Josephson array at offset charge 1/5 on the stacked kagome lattice: moment bootstrap

On the infinite stacked kagome lattice (kagome layers directly above one another), each site has a phase θ and an integer charge n = −i∂/∂θ. A site has 4 in-plane bonds and 2 interlayer bonds. With ν = n − 1/5 and θ_ij = θ_i − θ_j,
H = ½ Σ ν_i² − ¼ Σ_in-plane cos θ_ij − (1/16) Σ_interlayer cos θ_ij.
Bound the ground-state energy per site, e.

Bounds and proved ranges are rounded outwards (lower ends down, upper ends up). Gaps come from the rounded bounds.

A first lower bound is an uncertainty relation. Let C + iS = ¼ Σ_in-plane exp i(θ − θ_j) + (1/16) Σ_interlayer exp i(θ − θ_j) around a site, so that C² + S² ≤ 81/64. For A = ν − i(1/2)S, A†A ≥ 0 reads ν² ≥ ½C − ¼S². A site's energy is at least ½ν² − ½C ≥ (1/8)C² − ¼C − 81/512, so e ≥ −145/512. Using instead ν² ≥ 0.04 and C ≤ 9/8 gives −0.5425.

Trial states give the upper bounds −0.1028 from a mean-field product with ⟨n⟩ = 0.18 and |⟨exp iθ⟩| = 0.71; −0.1091 from a product of clusters of 3 sites.

The bootstrap works with the moments of a large periodic lattice's ground state, which stays a ground state when averaged over the space group, complex conjugation and the global phase. Let 1 be a neighbour of site 0 across an in-plane bond and 2 be a neighbour across an interlayer bond, with a prime for another such neighbour, and average over the choices. Products are Weyl-ordered. Then
e = ½⟨ν²⟩ − ½⟨cos(θ₀ − θ₁)⟩ − (1/16)⟨cos(θ₀ − θ₂)⟩.
Minimizing this under constraints that the ground state obeys gives a lower bound. For any operators O, the matrix ⟨O†O′⟩ is positive (positivity), and ⟨[H, O]⟩ = 0 (stationarity). As no O can lower the energy, the matrix G(O, O′) = ½⟨O†[H, O′] + O′†[H, O]⟩ is positive too (stability). For example,
⟨[H, ν₀ exp i(θ₀ − θ₁)]⟩ = −1/8 − (3/8)⟨cos(θ₁ − θ₁′)⟩ − (1/16)⟨cos(θ₁ − θ₂)⟩ − ⟨ν₀ν₁ cos(θ₀ − θ₁)⟩ + ⟨ν₀² cos(θ₀ − θ₁)⟩ + (1/8)⟨cos(2θ₀ − 2θ₁)⟩ + (3/8)⟨cos(2θ₀ − θ₁ − θ₁′)⟩ + (1/16)⟨cos(2θ₀ − θ₁ − θ₂)⟩ = 0
⟨[H, ν₀ exp i(θ₀ − θ₂)]⟩ = −1/32 − ½⟨cos(θ₁ − θ₂)⟩ − (1/32)⟨cos(θ₂ − θ₂′)⟩ − ⟨ν₀ν₂ cos(θ₀ − θ₂)⟩ + ⟨ν₀² cos(θ₀ − θ₂)⟩ + (1/32)⟨cos(2θ₀ − 2θ₂)⟩ + ½⟨cos(2θ₀ − θ₁ − θ₂)⟩ + (1/32)⟨cos(2θ₀ − θ₂ − θ₂′)⟩ = 0
G(exp(iθ), exp(iθ)) = 1/2 + ⟨ν⟩
G(exp(−iθ), exp(−iθ)) = 1/2 − ⟨ν⟩
G(exp i(θ₀ − θ₁), exp i(θ₀ − θ₁)) = 1

The first rung is positivity for the operators 1, ν₀, and ν_j and exp ±iθ_0j for the 6 neighbours j of site 0. Later rungs add stationarity and stability, which grow with the moments in use, and these groups of operators (not counting any that the first rung has):
phases (25 operators): exp iθ within two steps
two-step (66 operators): exp iθ_ik for two-step paths ijk that contain site 0
doubles (12 operators): exp 2iθ_ij on bonds at site 0
kicks (76 operators): exp iθ_i times 1, ν_i, ν_j or exp iθ_ij, and adjoints, on the same bonds
currents (24 operators): ν_i exp ±iθ_ij there
integers: ⟨O†N(N − 1)O′⟩ is positive for phase factors O, as N = n₀ or n₀ + n_j is a whole number
Each dual certificate is checked in interval arithmetic. Its residual is controlled by a priori bounds from ⟨ν²⟩ ≤ 1.2, which holds because e is at most the energy of n = 0.

Each row keeps the earlier constraints. Where there was a choice, the first column shows the gap that each candidate would leave, and the best was taken. Gaps to −0.1091 are relative to the best trial state's gain over the state n = 0, which is 0.02 + 0.1091 = 0.1291.
gap if added | added | moments | largest matrix | e ≥ | gap | seconds (other candidates excluded)
– | first rung | 29 | 20 | −0.2099 | 78% | 0.02
phases 78%, two-step 62%, doubles 52%, kicks 40%, currents 40%, integers 78%, stationarity 78%, stability 78% | kicks | 112 | 38 | −0.1607 | 40% | 0.08
phases 40%, two-step 39%, doubles 40%, currents 40%, integers 39%, stationarity 39%, stability 40% | stationarity | 112 | 38 | −0.1592 | 39% | 0.08
phases 39%, two-step 38%, doubles 39%, currents 37%, integers 38%, stability 39% | currents | 132 | 44 | −0.1568 | 37% | 0.1
phases 37%, two-step 30%, doubles 36%, integers 35%, stability 37% | two-step | 387 | 110 | −0.1474 | 30% | 0.5
phases 30%, doubles 28%, integers 26%, stability 30% | integers | 1097 | 110 | −0.1429 | 26% | 2
phases 26%, doubles 25%, stability 26% | doubles | 1166 | 122 | −0.1415 | 25% | 2
phases 25%, stability 25% | phases | 1166 | 122 | −0.1415 | 25% | 2
– | stability | 1318 | 122 | −0.1415 | 25% | 3
The last rung has 72 stationarity equations. Its gap is 36% without currents, 33% without two-step, 28% without integers, 26% without doubles, 26% without stationarity and still 25% without any one of kicks, phases or stability.

Some optimal moments of the first and last rungs follow. They are uncertified, and quantities at an optimum use their unrounded values. Extremizing a moment on the last rung, with the energy held below the best trial state's, proves a range for it. A dash marks a first-rung moment that isn't in e.
moment | first rung | last rung | proved range
⟨ν⟩ | – | −0.04 | −0.17 to 0.17
⟨ν²⟩ | 0.23 | 0.33 | 0.21 to 0.49
⟨cos(θ₀ − θ₁)⟩ | 0.58 | 0.55 | 0.39 to 0.63
⟨cos(θ₀ − θ₂)⟩ | 0.56 | 0.51 | −0.12 to 0.62
⟨ν₀ν₁⟩ | – | −0.06 | −0.14 to 0.04
⟨cos(2θ₀ − 2θ₁)⟩ | – | 0.10 | −0.01 to 0.16
The mean charge ⟨n⟩ = ⟨ν⟩ + 1/5 is strictly between 0 and 1, which excludes a Mott insulator of integer filling. In all, −0.1415 ≤ e ≤ −0.1091. Fitted to the last rung's moments, the operator A ≈ ν₀ + 0.038 − 0.25i Σ_in-plane sin θ_0j − 0.14i Σ_interlayer sin θ_0j + 0.046i Σ_in-plane sin 2θ_0j + 0.041i Σ_interlayer sin 2θ_0j has ⟨A†A⟩ = 0.0038 before rounding, against 0.33 for its first term alone, so its square is a nearly tight constraint.

With kicks, stationarity, currents, two-step and integers added, at other Josephson couplings:
factor | e ≥ | trial state's e | ⟨ν⟩
1/4 | 0.0150 | 0.0161 | −0.205 to −0.184
1/2 | −0.014 | 0.005 | −0.26 to 0.08
2 | −0.492 | −0.451 | −0.29 to 0.28
4 | −1.316 | −1.266 | −0.32 to 0.32